The ground-state spin of Fe₆ as a sulfide-bridged prismane

All 6 sites are Fe³⁺ (s = 5/2). H = Σ J Sᵢ·Sⱼ over 12 bonds (model values, cm⁻¹):
J = 400 on 1–3, 1–5, 2–4, 2–6, 3–5, 4–6
J = 200 on 1–2, 1–6, 2–3, 3–4, 4–5, 5–6
Without diagonalizing, which total spin from 0 to 15 has the least energy E(S)? M is the total Sᶻ.

Bounds are rounded outwards (lower ones down, upper ones up). Differences and the percentage come from the printed bounds.

Lieb–Mattis fails on the loop 1–2–3–1, with its 3 antiferromagnetic bonds. A best collinear state turns 2, 5 down and frustrates 1–3, 1–6, 3–4, 4–6, for an energy −22500 + 2×7500 = −7500 and |M| = 5. Others tie with it at |M| = 0.

S(A) sums the spins on the sites A, and a ⊗ b → c gives the sizes of two spins and of their sum. In a coupled state Sᵢ acts as gᵢS(A) (projection theorem), with g = 1 at first. Joining A to B adds the energy K times the product S(A)·S(B), where K = Σ J gᵢgⱼ over the bonds between them:
  Align S(1,4) to 5: g = 1/2.
  Align S(2,5) to 5: g = 1/2.
  Align S(3,6) to 5: g = 1/2.
  S(1,4) with S(3,6), 5 ⊗ 5 → 5: product (30 − 30 − 30)/2 = −15, K = 2×400×(1/2)×(1/2) + 2×200×(1/2)×(1/2) = 300, energy −4500; g scales by 1/2 and 1/2.
  S(1,3,4,6) with S(2,5), 5 ⊗ 5 → 0: product (0 − 30 − 30)/2 = −30, K = 4×200×(1/4)×(1/2) + 4×400×(1/4)×(1/2) = 300, energy −9000.
So min E ≤ −4500 − 9000 = −13500, with S = 0. A matrix-product state certifies E(0) ≤ −13646. Any sector with a lower bound above that is out.

Split H − 900M into solvable pieces, whose minima add up to a lower bound. M′ is a piece's own M:
  50 S(1,2,3)² − 150M′ is least at spin 1/2: 50×0.75 − 150×(1/2) = −37.5; likewise S(1,2,6)², S(1,5,6)², S(2,3,4)², S(3,4,5)² and S(4,5,6)²
  150 S(1,3,5)² − 450M′ is least at spin 1/2: 150×0.75 − 450×(1/2) = −112.5; likewise S(2,4,6)²
Bonds in several pieces get their full J: 2×100 = 200 on 1–2; 300 + 100 = 400 on 1–3 (and bonds equivalent by symmetry). The pieces' fields total 450 + 3×150 = 900 on every site. Subtract the squares' s(s+1) terms, 15750. The sum is −6×37.5 − 2×112.5 − 15750 = −16200, so at M = S, E(S) ≥ −16200 + 900S. That reaches −13646 at S ≈ 2.84, and excludes S ≥ 3.

A moment bound minimizes ⟨H⟩ requiring only ⟨O†O⟩ ≥ 0 for spin polynomials O of a given degree (at degree 3, scalars and vectors on connected sites), and that S² acts as S(S+1) in the moments used. Optimality adds two facts about a sector's lowest state: ⟨[H, Sᵢ·Sⱼ×Sₖ]⟩ = 0, and ⟨[O, [H, O]]⟩ ≥ 0 for O = Σ c Sᵢ·Sⱼ. Certified bounds on E(S) (costs are for S = 0), with a dash where one wasn't run:
S | multiplets | degree 1 (3 moments, <0.1 s) ≥ | degree 2 (20, <0.1 s) ≥ | + optimality (20, <0.1 s) ≥ | + degree 3 (91, 2 s) ≥ | trial ≤
0 | 111 | −15751 | −13711 | −13709 | −13649 | −13646
1 | 315 | −15451 | −13409 | −13407 | −13348 | −13346
2 | 475 | −14851 | −12806 | – | – | –
3 | 575 | −13951 | −11901 | – | – | –
The spins not listed are already excluded.

Degree 1 removes none; degree 2 removes S = 1 and 2. E(0) is enclosed to 3 cm⁻¹ (0.022% of 13646). So the ground state has S = 0. The lowest level of another spin lies between −13348 + 13646 = 298 and −13346 + 13649 = 303 cm⁻¹ higher.

Uncertified, symmetrized ⟨Sᵢ·Sⱼ⟩ at S = 0 in the last relaxation (trial state in brackets), for one bond of each symmetry class: −3.45 (−3.46) on 1–2, −3.96 (−3.96) on 1–3.